Bounds on the charge gap of divinyl ketone in the Pariser–Parr–Pople model

The molecule is C₅H₆O, with the SMILES C=CC(=O)C=C. Its six heavy atoms, numbered in that order, have one π orbital each, and the five bonds are 1–2–3–4, 5–6 and 3–5. The Hamiltonian is H = −t Σ hᵢⱼ + Σ εᵢnᵢ + U Σ nᵢ↑nᵢ↓ + Σ Vᵢⱼ(nᵢ − 1)(nⱼ − 1), where hᵢⱼ = Σσ (c†ᵢσ cⱼσ + h.c.) hops along a bond. Here t = 2.4 eV and U = 11.26 eV. The site energy εᵢ is −4 eV on oxygen 4, and 0 elsewhere. The geometry is idealized as flat, with bonds of 1.4 Å and 120° angles; 1–2–3–5 and 2–3–5–6 are trans. The last sum has each pair of atoms once. At r Å apart, Vᵢⱼ is Ohno's form U/√(1 + (Ur/14.4)²) rounded to 0.01 eV, which at the shortest distances gives 7.59 eV at 1.40 Å, 5.25 eV at 2.425 Å and 4.68 eV at 2.80 Å.

E(N) is the lowest energy of this finite lattice model with N π electrons and any spin. We bound Δ = E(7) + E(5) − 2E(6), the model's ionization energy less its electron affinity.

Bounds are rounded outwards (lower ones down, upper ones up). Differences and percentages come from the printed numbers.

The Hückel levels are −5.7407, −3.0889, −2.4000, 0.4248, 2.4000 and 4.4048 eV, so six free electrons close a shell below a gap of 2.8248 eV. Atom by atom, the frontier orbitals are (0.50, 0.50, 0, 0, −0.50, −0.50) at −2.4000 eV and (0.55, −0.10, −0.54, 0.29, −0.10, 0.55) at 0.4248 eV. The interaction alone is least for occupations such as 111110, 111111 and 211111, with 5, 6 and 7 electrons.

energy | N = 5 | N = 6 | N = 7 | second difference
free electrons | −20.0592 | −22.4592 | −22.0344 | 2.8248
least interaction energy | 0 | 0 | 11.26 | 11.26
best determinant found (upper bounds) | −15.604 | −15.781 | −6.941 | 9.017
Lanczos vector (upper bounds) | −16.213 | −16.562 | −7.498 | 9.413

The Lanczos vectors have spins 1/2, 0 and 1/2. To prove Δ > 0, lower bounds on E(5) and E(7) must add up to more than 2×(−16.562) = −33.124 eV. For each N we minimize ⟨H⟩ over moments for which ⟨A†B⟩ is a positive semidefinite matrix and ⟨A†(Σnᵢ − N)⟩ = 0, averaging over the symmetry (1↔6, 2↔5), and verify the dual solution in interval arithmetic. For N = 5 and 7 every multiplet has a member with total Sᶻ = ½, so that is fixed too. Rung 0 draws A and B from 1, cᵢσ, nᵢ, nᵢ↑nᵢ↓, cᵢ↑cᵢ↓ and the spins Sᵢ, and each later rung adds a family, all together with adjoints, spin-rotated images and i ↔ j.

rung | added | most moments | seconds | E(5) ≥ | E(6) ≥ | E(7) ≥ | Δ ≥ | Δ ≤
0 | – | 123 | 0.4 | −19.916 | −20.631 | −11.248 | 1.960 | 17.551
1 | nᵢ↓cᵢ↑ on the 6 atoms | 173 | 0.4 | −18.524 | −18.137 | −9.408 | 5.192 | 12.563
2 | c†c and cc on all 15 pairs (the D, Q and G conditions) | 623 | 5.7 | −16.332 | −16.617 | −7.545 | 9.247 | 9.523
3 | Sᶻᵢcⱼ↑ + S⁻ᵢcⱼ↓ on the 5 bonds | 701 | 6.9 | −16.330 | −16.615 | −7.545 | 9.249 | 9.519
4 | nᵢcⱼ↑ on the 5 bonds | 834 | 8.0 | −16.293 | −16.598 | −7.537 | 9.294 | 9.485
5 | c†ⱼ↓cᵢ↑cᵢ↓ on the 5 bonds | 1002 | 9.6 | −16.264 | −16.587 | −7.528 | 9.332 | 9.463
6 | Sᶻᵢcₖ↑ + S⁻ᵢcₖ↓ on the 5 pairs i, k two bonds apart | 1219 | 15 | −16.253 | −16.582 | −7.523 | 9.348 | 9.453
7 | the spin-½ parts of c†cc, one factor per atom, on the 5 connected triples | 1846 | 47 | −16.228 | −16.569 | −7.508 | 9.388 | 9.427

Rung 0 is the first to prove Δ > 0. By the last, six electrons are favoured over both 5 and 7 for every chemical potential between −16.562 + 16.228 = −0.334 and −7.508 + 16.562 = 9.054 eV. From rung 1 on, the interaction provably widens the free gap of 2.8248 eV. Rung 2 shows that the determinants' 9.017 eV is too low. The last brackets on the three energies are 0.015, 0.007 and 0.010 eV wide, which makes that on Δ 0.039 eV wide, or 0.41% of the trial states' |Δ|.

Rung 7 gives these bounds when it is told less about the sector.

rung 7 with | E(5) ≥ | E(6) ≥ | E(7) ≥ | Δ ≥ | Δ ≤
no condition on Sᶻ | −16.243 | −16.569 | −7.528 | 9.353 | 9.427
only ⟨Σnᵢ⟩ = N | −16.250 | −16.570 | −7.532 | 9.342 | 9.429

These are some of the last rung's uncertified moments, with the symmetry-averaged trial states' in brackets.

moment | N = 5 | N = 6 | N = 7
⟨n₁⟩ | 0.653 (0.653) | 0.880 (0.880) | 1.125 (1.125)
⟨n₂⟩ | 0.965 (0.967) | 1.043 (1.043) | 1.050 (1.050)
⟨n₃⟩ | 0.721 (0.719) | 0.684 (0.682) | 0.892 (0.892)
⟨n₄⟩ | 1.042 (1.041) | 1.470 (1.471) | 1.757 (1.758)
Σ⟨nᵢ↑nᵢ↓⟩ | 0.708 (0.712) | 1.226 (1.227) | 1.798 (1.801)